A Delsarte–Yudin test of the axes through a regular simplex with 11 vertices as a ground state of −ln r on ℝP⁹

N = 11 undirected axes in ℝ¹⁰ act as classical particles. Two at an angle θ have the distance r = sin θ. The energy E sums −ln r over all 55 pairs, and E₀ is its minimum. The candidate is the axes through the vectors in ℝ¹¹ with 1 entry 10 and 10 entries −1, normalized, in the hyperplane of zero sum.

Bounds are rounded outwards (lower ones down, upper ones up).

Each has squared length 110. Moving j of the positive entries, in C(1, j) C(10, j) ways, lowers the dot product by 121j, so the inner product of the unit vectors is 1 − (11/10)j. For axes these inner products are squared.

With t = cos²θ, a pair has f(t) = −½ ln(1 − t). The zonal polynomials of ℝP⁹ are P₁ = (10t − 1)/9, P₂ = (56t² − 24t + 1)/33, P₃ = (1344t³ − 1120t² + 210t − 5)/429, … Decimals are calculated from unrounded values, and then rounded.
t | partners n | f | P₁ | P₂ | P₃
1/100 | 10 | 0.00502517 | −1/10 | 29/1250 | −2851/406250
So E/N = ½ Σ n f = 0.025126. The candidate's structure factors S_k = 1 + Σ n P_k are S₁ = 0, S₂ = 154/125, S₃ = 37774/40625, so it's a 1-design. Any configuration's S_k are sums of squares, and for h = Σ c_k P_k,
2E/N = 11c₀ − h(1) + Σ n (f − h) + Σ_(k≥1) c_k S_k.
A bound needs h ≤ f and c₁, c₂, … ≥ 0.

Equality needs h to touch f at the candidate's value of t, tangentially. That takes degree 1, which the design's strength covers. At t = 1/100, f = 0.00502517 and f′ = 0.505051, so the tangent is h = 0.0504797 + 0.454545 P₁. The slack f − h = (t − 1/100)² f⁽²⁾(ξ)/2 is nonnegative, like every derivative of f.

Hence E₀/N ≥ (11c₀ − h(1))/2 ≈ (11 × 0.0504797 − 0.505025)/2. Both slack sums vanish exactly on the candidate, so it is a ground state, and 0.025125 ≤ E₀/N ≤ 0.025126. Newton's products have no negative coefficient on P₁, P₂, …, so the proof works for every f with nonnegative derivatives: the candidate is universally optimal in Cohn and Kumar's sense.